Delsarte–Yudin bounds for 40 particles on the sphere S² with the double-Gaussian potential exp(−1.5r²) − 0.25 exp(−0.375r²)

N = 40 classical particles lie on the unit sphere in ℝ³, and r is the chord between two. The energy E sums exp(−1.5r²) − 0.25 exp(−0.375r²) over all 780 pairs, and E₀ is its minimum. Particles may coincide.

Bounds, including those on the energy's second difference in N, are rounded outwards (lower ones down, upper ones up). Gaps and the slack on the trial come from the printed bounds, and shares of the slack are rounded so that they add up.

Write exp(−1.5r²) − 0.25 exp(−0.375r²) as f(t), with t = x·y = 1 − r²/2. The zonal polynomials of S² are P₁ = t, P₂ = (3t² − 1)/2, P₃ = (5t³ − 3t)/2, P₄ = (35t⁴ − 30t² + 3)/8, P₅ = (63t⁵ − 70t³ + 15t)/8, … By the addition theorem, each structure factor S_k = 1 + (1/20) Σ_pairs P_k(t) is a sum of squares. For h = Σ c_k P_k,
E = 800 c₀ − 20 h(1) + Σ_pairs (f − h) + 20 Σ_(k≥1) c_k S_k,
so E₀ ≥ 800 c₀ − 20 h(1) if h ≤ f and c₁, c₂, … ≥ 0. Numerically f = 0.0368 + 0.241 P₁ + 0.250 P₂ + 0.141 P₃ + 0.0568 P₄ + 0.0179 P₅ + 0.00469 P₆ + 0.00105 P₇ + 0.000204 P₈ + … No coefficient with 1 ≤ k ≤ 20 is below −10⁻⁵.

Linear programs find h, and interval arithmetic proves h ≤ f. The dual optimum (uncertified) gives a particle w partners at each contact point t, and its first negative S_k shows the least degree worth trying next.
degree | t (w) with w ≥ 0.01 | f(t) | lower bound | next S_k ≤ −0.002 (k ≤ 30) | seconds
1 | −0.026 (39) | −0.07 | −54.4 | S₂ = −18 | 0.09
2 | −1 (9.7), 0.298 (29.3) | −0.053, −0.026 | −25.6 | S₃ = −20 | 0.06
3 | −0.59 (19.4), 0.534 (19.6) | −0.067, 0.071 | 1.5 | S₄ = −13 | 0.1
4 | −1 (4.3), −0.312 (19.9), 0.641 (14.8) | −0.053, −0.074, 0.15 | 10.44 | S₅ = −14 | 0.08
5 | −0.782 (10.7), −0.034 (17.2), 0.72 (11.1) | −0.061, −0.07, 0.229 | 13.605 | S₆ = −10 | 0.08
7 | −0.868 (6.6), −0.372 (12.4), 0.279 (12.6), 0.794 (7.4) | −0.058, −0.073, −0.031, 0.325 | 14.3962 | S₈ = −7.3 | 0.09
9 | −0.915 (4.3), −0.581 (8.7), −0.085 (10.6), 0.428 (9.5), 0.82 (5.9) | −0.056, −0.068, −0.072, 0.017, 0.364 | 14.420040 | S₁₀ = −2.8 | 0.1
12 | −1 (0.89), −0.84 (5.2), −0.493 (8.4), −0.028 (9.8), 0.448 (8.9), 0.822 (5.8) | −0.053, −0.059, −0.07, −0.07, 0.026, 0.367 | 14.420242 | S₁₃ = −2.4 | 0.1
30 | −1 (0.25), …, −0.009 (7), 0.362 (4.9), 0.511 (4.7), 0.824 (5.6) | −0.053, …, −0.069, −0.007, 0.057, 0.371 | 14.420267 | – | 0.2

The best of 126 descents has, numerically, the point group D2, 10 kinds of site and the Delaunay coordinations 5 (×12), 6 (×28), with t from −1 to 0.854. Its S_k start 0, 1×10⁻⁹, 1×10⁻⁸, 7×10⁻⁷, 6×10⁻⁷, 1.2×10⁻⁵, 0.00092, 0.0072. Its verified energy gives 14.420267 ≤ E₀ ≤ 14.420548. Random positions average 28.68, so the correlation energy (the amount that the upper bound saves) is 14.26. Relative to the correlation energy, the gap is 483% at degree 1, 281% at 2, 91% at 3, 28% at 4, 5.7% at 5, 0.17% at 7, 0.0036% at 9, 0.0021% at 12 and 0.0020% at 30.

A short certificate is exactly
h = 0.036767 + 0.24133 P₁ + 0.2499 P₂ + 0.14129 P₃ + 0.05675 P₄ + 0.01792 P₅ + 0.00467 P₆ + 0.00103 P₇ + 0.00019 P₈ + 0.00003 P₉,
with h ≤ f proved on 10 subintervals. It has h(1) = 0.749877 against f(1) = 0.75, so E₀ ≥ 14.41606. Its slack on the trial is 0.00449. From unrounded values, the S_k supply 3.2% of that, including S₉ (2.2%). The table shares out the rest, assigning the trial's pairs to the nearest local minimum of f − h.
t | P₁, P₂, P₃, P₄, P₅, P₆, P₇, P₈, P₉ | f | h | pairs | share of slack
−0.894 | −0.894, 0.699, −0.445, 0.173, 0.079, −0.273, 0.385, −0.407, 0.345 | −0.056992 | −0.056998 | 102 | 18.4%
−0.567 | −0.567, −0.018, 0.395, −0.378, 0.07, 0.242, −0.315, 0.123, 0.148 | −0.068099 | −0.068107 | 220 | 39.7%
0.269 | 0.269, −0.391, −0.355, 0.127, 0.345, 0.065, −0.263, −0.19, 0.138 | −0.032909 | −0.032910 | 316 | 26.7%
0.831 | 0.831, 0.536, 0.188, −0.128, −0.342, −0.415, −0.347, −0.177, 0.03 | 0.382061 | 0.382059 | 142 | 12.0%

The same h gives E₀ ≥ 0.0183835N² − 0.3749385N for every N.
N | lower | upper
38 | 12.29811 | 12.30223
39 | 13.33870 | 13.34330
40 | 14.41606 | 14.420548
41 | 15.53018 | 15.53500
42 | 16.68107 | 16.68593
With the best bounds for 40, this puts E₀(41) − 2E₀(40) + E₀(39) between 0.0277 and 0.0378.